Beyond T2 with three-electron density matrices: aminoborane (H₂BNH₂) with B–N at 2.4 Å, (8e, 8o)

The model geometry is planar C2v, with these bond lengths in Å: B–N 1.39; B–H1, B–H2 1.21; N–H3, N–H4 1.01. Angles: H1–B–N 119°, H3–N–B 123°. From there B–N is set to 2.4 Å, the pieces moving rigidly. H is the Coulomb Hamiltonian of 8 electrons in the 8 natural orbitals of a ¹A₁ CASSCF/cc-pVDZ solution, with 4 inner orbitals (3 a₁, 1 b₂) kept full. This finite model is defined by its integrals in double precision, and its lower bounds say nothing about the continuum.

Orbitals (C2v labels; main atomic weights; outer means beyond the valence shells):
1 (a₁): σ(N–H); N 2s 55%, H3/H4 1s 36%
2 (b₂): σ(N–H); N 2p 59%, H3/H4 1s 40%
3 (b₁): N 2pπ
4 (a₁): σ(B–N); N 2p 52%, B 2p 25%
5 (a₁): σ*(B–N); B 2p 45%, N 2p 24%
6 (b₁): outer N p
7 (b₂): σ*(N–H); H3/H4 1s 56%, N 2p 35%
8 (a₁): σ*(N–H); H3/H4 1s 58%, N 2s 22%

The determinant Φ with occupations |22220000⟩ lies at −81.2812 hartree. E is H's lowest singlet eigenvalue, in millihartree (mEh) from there, and −E will be called the correlation energy. How much of the gap that the two-electron conditions leave do the four three-electron conditions close, and which of them matter?

Energy bounds are rounded outwards (lower ones down, upper ones up). The gaps and percentages that follow come from the printed numbers, except the last sentence's shares, which are rounded to add up to 100%.

⟨H⟩ is linear in the one- and two-electron density matrices (the moments), so its minimum under conditions that every state obeys is a lower bound, here certified in interval arithmetic. The minimizing moments are called the optimum. With annihilators a, occupations n = a†a and their total N, ⟨B†B⟩ ≥ 0 for any linear combination B of monomials aa (D), a†a† (Q) or a†a (G). For aaa (T1) or a†aa (T2), the three-electron terms cancel in ⟨B†B + BB†⟩ ≥ 0. The moments are spin-invariant, and obey the sum rules ⟨X(N − 8)⟩ = ⟨XS_z⟩ = 0 for X = 1 or a†a.

Full CI (492 ¹A₁ functions) gives a state Ψ with the leading weights |22220000⟩ 0.924, |22202000⟩ 0.030, |22111100⟩ 0.0097, |11220011⟩ 0.0050, |22020200⟩ 0.0047, |21120110⟩ 0.0043. Ψ proves E ≤ −134.1877 and is numerically exact, so a lower bound's gap to that is its own slack. With two-electron moments alone:
conditions | E ≥ | gap | gap over −E | seconds
DQG | −151.03 | 16.8423 | 13% | 0.2
DQG+T1 | −139.92 | 5.7323 | 4.3% | 0.5
DQG+T1+T2 | −134.851 | 0.6633 | 0.49% | 2.9

T1 and T2 each ask only that a sum of two squares be positive. With three-electron moments as further unknowns, each square can be held positive alone: ⟨B†B⟩ ≥ 0 for B of type aaa (D3) and a†a†a† (Q3), which add up to T1, and a†aa (E3) and a†a†a (F3), which add up to T2. The sum rules, now also with X = a†a†aa, tie the 56 electron triples to the 28 pairs. The unknowns grow from 352 to 4,488, and the new conditions are matrices of these sizes, by spatial symmetry.
operators | a₁ | a₂ | b₁ | b₂
D3, Q3, spin 1/2 | 52 | 32 | 42 | 42
D3, Q3, spin 3/2 | 12 | 16 | 14 | 14
E3, F3, spin 1/2 | 160 | 96 | 128 | 128
E3, F3, spin 3/2 | 64 | 48 | 56 | 56

Each line below adds some of them to DQG+T1+T2. An eigenvalue is the least value of a condition's mean square over B with coefficients of norm 1, and the last column has those below −10⁻⁵ of the conditions left out, at the optimum found. That optimum is uncertified. Its three-electron moments do not enter ⟨H⟩ and need not be unique, so one violated inequality can sometimes be mended at no cost, even where the whole condition cannot.
added | E ≥ | gap over −E | share of the DQG+T1+T2 gap closed | seconds | eigenvalues
D3 and Q3 | −134.851 | 0.49% | 0% | 97 | E3 −0.0035, F3 −0.0034
E3 | −134.391 | 0.15% | 69% | 76 | D3 −0.00001, Q3 −0.00052, F3 −0.00079
F3 | −134.388 | 0.15% | 70% | 84 | D3 −0.00071, E3 −0.0012
E3 and F3 | −134.2469 | 0.044% | 91% | 93 | –
all four | −134.2458 | 0.043% | 91% | 94 | –

With D3 and Q3, the optimum violates E3, for example on orbitals 2 [σ(N–H)], 3 [N 2pπ], 4 [σ(B–N)], 6 [outer N p] and 7 [σ*(N–H)]. Take B₁ = a†₇↓a₄↓a₃↑ and B₂ = a†₂↓a₆↑a₄↓.
rounded mean of | Ψ | optimum
B₁†B₁ = n₃↑n₄↓(1−n₇↓) = n₃↑n₄↓ − n₃↑n₄↓n₇↓ | 0.93944 | 0.93811
B₂†B₂ = (1−n₂↓)n₄↓n₆↑ | 0.00164 | 0.00154
B₁†B₂ = −n₄↓a†₂↓a†₃↑a₇↓a₆↑ | 0.03725 | 0.03891
In the last column the cross term's size exceeds the Cauchy–Schwarz limit √(0.93811×0.00154) = 0.03801. For B = B₁ − 22B₂, ⟨B†B⟩ = 0.93811 + 484×0.00154 − 44×0.03891 = −0.02857, against 0.09420 in Ψ. T2 lets this pass, because the optimum's ⟨BB†⟩ is about 17, which makes up for it. Imposing this 2×2 block alone gains next to nothing.

With E3, the optimum violates F3, for example on orbitals 1, 2 [σ(N–H)], 4 [σ(B–N)] and 7, 8 [σ*(N–H)]. Take B₁ = a†₄↑a†₈↑a₇↓, B₂ = a†₁↑a†₄↑a₂↓ and B₃ = a†₁↑a†₂↑a₄↓.
rounded mean of | Ψ | optimum
B₁†B₁ = (1−n₄↑)n₇↓(1−n₈↑) = n₇↓ − n₄↑n₇↓ − n₇↓n₈↑ + n₄↑n₇↓n₈↑ | 0.00156 | 0.00158
B₂†B₂ = (1−n₁↑)n₂↓(1−n₄↑) | 0.00053 | 0.00051
B₃†B₃ = (1−n₁↑)(1−n₂↑)n₄↓ | 0.00034 | 0.00038
B₁†B₂ = −(1−n₄↑)a†₁↑a†₇↓a₈↑a₂↓ | 0.00075 | 0.00075
B₁†B₃ = a†₇↓a₈↑a₄↑a†₁↑a†₂↑a₄↓ = −a†₁↑a†₂↑a†₇↓a₈↑a₄↓a₄↑ | 0.00012 | 0.00013
B₂†B₃ = −(1−n₁↑)a†₂↑a†₂↓a₄↓a₄↑ | −0.00002 | −0.00038
For B = B₁ − 2B₂ − 2B₃, the last column gives ⟨B†B⟩ = 0.00158 + 4×0.00051 + 4×0.00038 − 4×0.00075 − 4×0.00013 − 8×0.00038 = −0.00142, against 0.00140 in Ψ. T2 lets this pass, because the optimum's ⟨BB†⟩ is about 0.16, which makes up for it. Imposing this 3×3 block alone gains next to nothing.

With F3, the optimum violates E3, for example on orbitals 2 [σ(N–H)] and 7, 8 [σ*(N–H)]. Take B₁ = a†₂↓a₈↑a₂↑ and B₂ = a†₇↓a₈↑a₇↑.
rounded mean of | Ψ | optimum
B₁†B₁ = n₂↑(1−n₂↓)n₈↑ = n₂↑n₈↑ − n₂↑n₂↓n₈↑ | 0.00204 | 0.00205
B₂†B₂ = n₇↑(1−n₇↓)n₈↑ | 0.00031 | 0.00017
B₁†B₂ = n₈↑a†₂↑a†₇↓a₇↑a₂↓ | −0.00075 | −0.00075
In the last column the cross term's size exceeds the Cauchy–Schwarz limit √(0.00205×0.00017) = 0.00059. For B = B₁ + 3B₂, ⟨B†B⟩ = 0.00205 + 9×0.00017 − 6×0.00075 = −0.00092, against 0.00033 in Ψ. T2 lets this pass, because the optimum's ⟨BB†⟩ is about 0.023, which makes up for it. Imposing this 2×2 block alone gains next to nothing.

The optima can be compared with Ψ. In this selection, n with no arrow counts both spins, and S is an orbital's spin.
rounded mean of | Ψ | all four | DQG+T1+T2 | DQG
n₁ | 1.982 | 1.982 | 1.982 | 1.977
n₂ | 1.974 | 1.974 | 1.974 | 1.969
n₃ | 1.967 | 1.967 | 1.966 | 1.957
n₄ | 1.920 | 1.920 | 1.919 | 1.911
n₅ | 0.081 | 0.081 | 0.082 | 0.094
n₆ | 0.031 | 0.031 | 0.031 | 0.037
n₇ | 0.024 | 0.024 | 0.024 | 0.029
n₈ | 0.021 | 0.022 | 0.022 | 0.026
a†₅↑a†₅↓a₄↓a₄↑ | −0.173 | −0.173 | −0.173 | −0.185
a†₆↑a†₆↓a₃↓a₃↑ | −0.072 | −0.072 | −0.073 | −0.078
a†₇↑a†₇↓a₂↓a₂↑ | −0.063 | −0.063 | −0.063 | −0.067
S₃·S₆ | −0.011 | −0.011 | −0.011 | −0.011
S₄·S₅ | −0.008 | −0.008 | −0.008 | −0.008

So −134.2458 ≤ E ≤ −134.1877. The three-electron conditions divide the gap by about 0.6633/0.0581 = 11, for 32 times the run time. What is left is the sum of the certificate's squares in Ψ. In the one found, before rounding, F3 holds 49%, E3 holds 47% and the others 4%.